Stacking of close-packed layers, with V₂, V₃, V₄ and V₅

An infinite stack of close-packed layers has each layer in position A, B or C, unlike the one below. Let δₖ be 1 if layers i − k and i have the same position, and 0 otherwise. The energy is the sum over i of w = V₂δ₂ + V₃δ₃ + V₄δ₄ + V₅δ₅. Bound the least energy per layer, E₀, over all sequences, for (V₂, V₃, V₄, V₅) = (2, 4, 3, 2), (2, 5, 4, 1) and (−1, 1, 1, 2).

Call a layer h if its two neighbours have the same position, and c otherwise. Then δ₂ = 1 after h, δ₃ = 1 after cc, δ₄ = 1 after chc, hch or hhh and δ₅ = 1 after ccch, cchh, chhc, hccc or hhcc. A sequence is a walk v → v′ on 8 states, the last three symbols, and w(x) is the cost of appending x. For any function u, u(v′) − u(v) telescopes, so E₀ ≥ min [w + u(v′) − u(v)] over all steps. Any cycle's mean cost is an upper bound, and the best u reaches the minimum mean cycle.

For (2, 4, 3, 2), no step is cheaper than appending c to hhh, so E₀ ≥ 0. Let fₖ(v) = min [w + fₖ₋₁(v′)], with f₀ = 0, be the least cost of k steps from v.

v | w(c) | w(h) | f₁ | f₂ | f₃ | f₄
ccc | 4 | 4 | 4 | 7 | 10 | 13
cch | 3 | 4 | 3 | 6 | 9 | 12
chc | 4 | 5 | 4 | 6 | 9 | 12
chh | 2 | 5 | 2 | 5 | 9 | 11
hcc | 6 | 2 | 2 | 5 | 8 | 11
hch | 3 | 2 | 2 | 4 | 7 | 11
hhc | 6 | 5 | 5 | 7 | 9 | 12
hhh | 0 | 5 | 0 | 5 | 7 | 9

Cutting the walk into free pieces of k steps gives E₀ ≥ min fₖ/k = 0, 2, 7/3, 9/4. Karp's algorithm finds the cycle (cch) = 6H, which gives E₀ ≤ 3, leaving gaps of 150%, 50%, 33%, 38%. Gaps are relative to the full range of the energy per layer, from the minimum to the maximum mean cycle, 2. Take u = min [fₖ − 3k] over k = 0 to 4. Then no excess Δ = w + u(v′) − u(v) − 3 is negative:

v | u | Δ(c) | Δ(h)
ccc | 0 | 1 | 1
cch | 0 | 0 | 0
chc | 0 | 0 | 0
chh | −1 | 0 | 0
hcc | −1 | 4 | 0
hch | −2 | 2 | 0
hhc | 0 | 2 | 0
hhh | −3 | 0 | 2

Δ vanishes along cch → chc → hcc → cch, which repeats (cch), the polytype 6H with layers ABCACB, so E₀ = (V₂ + V₃ + V₄)/3 = 3. Other cycles, such as (chh) = 9R and (chhh) = 8H, have no excess either. In all, 8 steps on 7 states lie on such cycles. The largest eigenvalue of their adjacency matrix is the root 1.2207 of x⁴ − x − 1, whose logarithm, 0.199, is the residual entropy per layer. Now vary V₅ alone. As E₀ is concave, certificates at the crossings and limits (not shown) prove the whole table.

a ground state | E₀ | range
(ccchh) = 5H | (12 + 5V₅)/5 | V₅ ≤ −8/5
(cchh) = 12R | (8 + 3V₅)/4 | −8/5 ≤ V₅ ≤ 4/5
(chh) = 9R | (7 + V₅)/3 | 4/5 ≤ V₅ ≤ 2
(cch) = 6H | 3 | V₅ ≥ 2

For (2, 5, 4, 1), no step is cheaper than appending c to hhh, so E₀ ≥ 0.

v | w(c) | w(h) | f₁ | f₂ | f₃ | f₄
ccc | 5 | 3 | 3 | 6 | 7 | 12
cch | 4 | 3 | 3 | 4 | 9 | 12
chc | 5 | 6 | 5 | 7 | 9 | 11
chh | 1 | 6 | 1 | 6 | 9 | 10
hcc | 6 | 2 | 2 | 5 | 6 | 11
hch | 4 | 2 | 2 | 3 | 8 | 11
hhc | 6 | 6 | 6 | 8 | 9 | 12
hhh | 0 | 6 | 0 | 6 | 8 | 9

So E₀ ≥ min fₖ/k = 0, 3/2, 2, 9/4. Karp's algorithm finds the cycle (chh) = 9R, which gives E₀ ≤ 3, leaving gaps of 100%, 50%, 33%, 25%. Gaps are relative to the full range, 3. Take u = min [fₖ − 3k] over k = 0 to 4. Then no excess Δ = w + u(v′) − u(v) − 3 is negative:

v | u | Δ(c) | Δ(h)
ccc | −2 | 2 | 0
cch | −2 | 2 | 0
chc | −1 | 0 | 1
chh | −2 | 0 | 2
hcc | −3 | 4 | 0
hch | −3 | 3 | 0
hhc | 0 | 0 | 0
hhh | −3 | 0 | 3

Δ vanishes along chh → hhc → hch → chh, which repeats (chh), the polytype 9R with layers ABCBCACAB, so E₀ = (2V₂ + V₄ + V₅)/3 = 3. Other cycles, such as (cchh) = 12R, have no excess either. In all, 6 steps on 5 states lie on such cycles. The largest eigenvalue of their adjacency matrix is the root 1.2207 of x⁴ − x − 1, whose logarithm, 0.199, is the residual entropy per layer. Now vary V₅ alone.

a ground state | E₀ | range
(ccchh) = 5H | (14 + 5V₅)/5 | V₅ ≤ −11/5
(cchh) = 12R | (9 + 3V₅)/4 | −11/5 ≤ V₅ ≤ 1
(chh) = 9R | (8 + V₅)/3 | 1 ≤ V₅ ≤ 5/2
(chhh) = 8H | 7/2 | V₅ ≥ 5/2

For (−1, 1, 1, 2), no step is cheaper than appending h to hcc, so E₀ ≥ −1.

v | w(c) | w(h) | f₁ | f₂ | f₃ | f₄
ccc | 1 | 1 | 1 | 2 | 2 | 1
cch | 1 | 1 | 1 | 1 | 0 | 0
chc | 1 | 0 | 0 | −1 | −1 | −1
chh | 2 | 0 | 0 | 0 | 0 | −1
hcc | 3 | −1 | −1 | 0 | 0 | −1
hch | 1 | −1 | −1 | −1 | −1 | −1
hhc | 3 | 0 | 0 | −1 | −1 | −1
hhh | 0 | 0 | 0 | 0 | −1 | −1

So E₀ ≥ min fₖ/k = −1, −1/2, −1/3, −1/4. Karp's algorithm finds the cycle (chhh) = 8H, which gives E₀ ≤ −1/4, leaving gaps of 33%, 11%, 3.7%, 0. Gaps are relative to the full range, 9/4. Take u = min [fₖ + (1/4)k] over k = 0 to 4. Then no excess Δ = w + u(v′) − u(v) + 1/4 is negative:

v | u | Δ(c) | Δ(h)
ccc | 0 | 5/4 | 5/4
cch | 0 | 3/4 | 5/4
chc | −1/2 | 1 | 0
chh | 0 | 7/4 | 0
hcc | −3/4 | 4 | 0
hch | −3/4 | 3/2 | 0
hhc | −1/2 | 3 | 0
hhh | −1/4 | 0 | 1/4

Δ vanishes along hhh → hhc → hch → chh → hhh, which repeats (chhh), the polytype 8H with layers ABCBCBAB, so E₀ = (3V₂ + 2V₄)/4 = −1/4. No other cycle ties. A cheapest fault, …(chhh) h (chhh)…, pays 1/4 on hhh → hhh. Now vary V₅ alone.

a ground state | E₀ | range
(ccchh) = 5H | V₅ | V₅ ≤ −1
(cchh) = 12R | (3V₅ − 1)/4 | −1 ≤ V₅ ≤ −1/5
(chh) = 9R | (V₅ − 1)/3 | −1/5 ≤ V₅ ≤ 1/4
(chhh) = 8H | −1/4 | V₅ ≥ 1/4